Sums of squares for a spin-½ chain with XIX, XX, ZZ and Z terms

Each site n ∈ ℤ has a spin ½, with Pauli matrices Xₙ, Yₙ, Zₙ, and

H = Σₙ [XₙXₙ₊₂ + XₙXₙ₊₁ + 2 ZₙZₙ₊₁ − 2 Zₙ].

Bound the ground-state energy per site, e, by writing H as a constant plus squares.

Bounds are rounded outwards (lower ones down, upper ones up), but values after ≈ are rounded to the nearest. Gaps come from the printed numbers.

Term by term, e ≥ −6. Anticommuting terms do better: (X₁X₃ − 2Z₁)² = 5 and (X₁X₂ + 2Z₂Z₃)² = 5, so e ≥ −√5 − √5 ≥ −4.473.

A square A†A has a nonnegative mean, and a Pauli string's lies in [−1, 1]. Write ≃ for equality once summed over translates.
A = 2 − Z₃ + 2Z₂Z₃ + X₁X₃ has A†A = 10 − 4Z₂ − 4Z₃ + 8Z₂Z₃ + 4X₁X₃ ≃ 10 − 8Z₁ + 8Z₁Z₂ + 4X₁X₃.
The summand of H is then ≃ 0.25 A†A − 2.5 + X₁X₂, so e ≥ −2.5 − 1 = −3.5.

A better choice:
B = 7 − 3Z₁ − 3Z₂ + 6Z₁Z₂ + 2X₂X₃ + 3X₁X₃ has B†B = 116 − 78Z₁ − 78Z₂ + 12X₁X₂ + 102Z₁Z₂ + 28X₂X₃ + 42X₁X₃ − 18X₁Z₂X₃ − 12Z₁X₂X₃ ≃ 116 − 156Z₁ + 40X₁X₂ + 102Z₁Z₂ + 42X₁X₃ − 18X₁Z₂X₃ − 12Z₁X₂X₃.
C = 4 + 8Z₁ + 9Z₂ + 4X₁X₂ + 5X₂X₃ + 5X₁X₃ + 4X₁Z₂X₃ has C†C = 243 + 64Z₁ + 112Z₂ + 82X₁X₂ + 144Z₁Z₂ + 80X₂X₃ + 152X₁X₃ + 122X₁Z₂X₃ + 80Z₁X₂X₃ ≃ 243 + 176Z₁ + 162X₁X₂ + 144Z₁Z₂ + 152X₁X₃ + 122X₁Z₂X₃ + 80Z₁X₂X₃.
The summand of H is then ≃ (5/324) B†B + (1/432) C†C − 3049/1296 + (5/648) X₁X₂ + (5/54) Z₁Z₂ − (1/216) X₁Z₂X₃, so e ≥ −3049/1296 − 5/648 − 5/54 − 1/216 = −3185/1296 ≈ −2.4576.

A better choice:
D = 12 − 11Z₂ − 11Z₃ − 2X₁X₂ + Y₁Y₂ − 6X₂X₃ + 6Y₂Y₃ + 12Z₂Z₃ has D†D = 607 − 528Z₂ − 528Z₃ − 48X₁X₂ + 24Y₁Y₂ + 4Z₁Z₂ − 288X₂X₃ + 288Y₂Y₃ + 602Z₂Z₃ + 24X₁X₃ + 12Y₁Y₃ + 44X₁X₂Z₃ − 22Y₁Y₂Z₃ ≃ 607 − 1056Z₁ − 336X₁X₂ + 312Y₁Y₂ + 606Z₁Z₂ + 24X₁X₃ + 12Y₁Y₃ + 44X₁X₂Z₃ − 22Y₁Y₂Z₃.
E = 12 − 2Z₃ + Y₂Y₃ + 6Z₂Z₃ + 2X₃X₄ + 4Z₃Z₄ − 3Y₁Y₃ + 5X₃X₅ has E†E = 239 − 24Z₂ − 48Z₃ − 16Z₄ − 6Y₁Y₂ − 12X₂X₃ + 24Y₂Y₃ + 144Z₂Z₃ + 48X₃X₄ − 16Y₃Y₄ + 96Z₃Z₄ + 20X₄X₅ − 72Y₁Y₃ + 48Z₂Z₄ + 120X₃X₅ ≃ 239 − 88Z₁ + 56X₁X₂ + 2Y₁Y₂ + 240Z₁Z₂ + 120X₁X₃ − 72Y₁Y₃ + 48Z₁Z₃.
F = 6 − Z₃ + 7X₁X₂ − 3Y₁Y₂ + 6X₂X₃ − 2Y₂Y₃ + 4Z₂Z₃ + 7X₁X₃ + 2Y₁Y₃ has F†F = 204 − 8Z₂ − 12Z₃ + 168X₁X₂ − 44Y₁Y₂ + 42Z₁Z₂ + 186X₂X₃ − 84Y₂Y₃ + 72Z₂Z₃ + 168X₁X₃ + 36Y₁Y₃ − 28Z₁Z₃ − 14X₁X₂Z₃ + 6Y₁Y₂Z₃ ≃ 204 − 20Z₁ + 354X₁X₂ − 128Y₁Y₂ + 114Z₁Z₂ + 168X₁X₃ + 36Y₁Y₃ − 28Z₁Z₃ − 14X₁X₂Z₃ + 6Y₁Y₂Z₃.
The summand of H is then ≃ 0.00162 D†D + 0.00233 E†E + 0.004 F†F − 2.35621 − 0.00424 Z₁ − 0.00216 X₁X₂ + 0.0019 Y₁Y₂ + 0.00308 Z₁Z₂ + 0.00952 X₁X₃ + 0.00432 Y₁Y₃ + 0.00016 Z₁Z₃ − 0.01528 X₁X₂Z₃ + 0.01164 Y₁Y₂Z₃, so e ≥ −2.40851, after subtracting the sizes of the leftover strings.

Matrix-product states of bond dimension χ give e ≤ −2.137 (χ = 2), −2.162 (χ = 4) and −2.163 (χ = 8 to 32). From its unrounded means, the best has ⟨D†D⟩ = 21.8, ⟨E†E⟩ = 24.4 and ⟨F†F⟩ = 26.2. With their weights these contribute 0.035 + 0.057 + 0.105 = 0.197 to its excess of about 0.246 over −2.40851, and the leftover strings the rest. The best product state found has −2.000, which puts the correlation energy at about 0.163. Gaps to −2.163 below are fractions of that.

A semidefinite program finds the best squares built from all strings, of limited length, in a window of sites, with leftover terms of H bounded by their size:

most factors | most sites spanned | window | strings | e ≥ | gap | time
1 | 1 | 4 | 13 | −3.341 | 723% | 0.01 s
1 | 1 | 12 | 37 | −3.333 | 718% | 0.02 s
2 | 2 | 4 | 40 | −2.378 | 132% | 0.02 s
2 | 2 | 10 | 112 | −2.310 | 90% | 0.09 s
2 | 3 | 6 | 100 | −2.237 | 45% | 0.07 s
3 | 3 | 4 | 112 | −2.368 | 126% | 0.06 s
3 | 3 | 6 | 208 | −2.194 | 19% | 0.5 s
2 | 3 | 10 | 184 | −2.227 | 39% | 0.4 s
3 | 3 | 8 | 304 | −2.186 | 14% | 3 s
3 | 4 | 6 | 397 | −2.189 | 16% | 3 s

So −2.186 ≤ e ≤ −2.163. The lower bound comes from the row (3, 3, 8), by a separate certificate that is not printed.

uncertified mean | best row's optimum | trial state
XₙXₙ₊₂ | −0.203 | −0.146
XₙXₙ₊₁ | −0.174 | −0.153
ZₙZₙ₊₁ | −0.864 | −0.910
Zₙ | 0.041 | 0.022
YₙYₙ₊₁ | −0.228 | −0.196
YₙYₙ₊₂ | 0.189 | 0.154
ZₙZₙ₊₂ | 0.847 | 0.903
XₙXₙ₊₁Zₙ₊₂ | −0.011 | 0.010
YₙYₙ₊₁Zₙ₊₂ | −0.035 | −0.015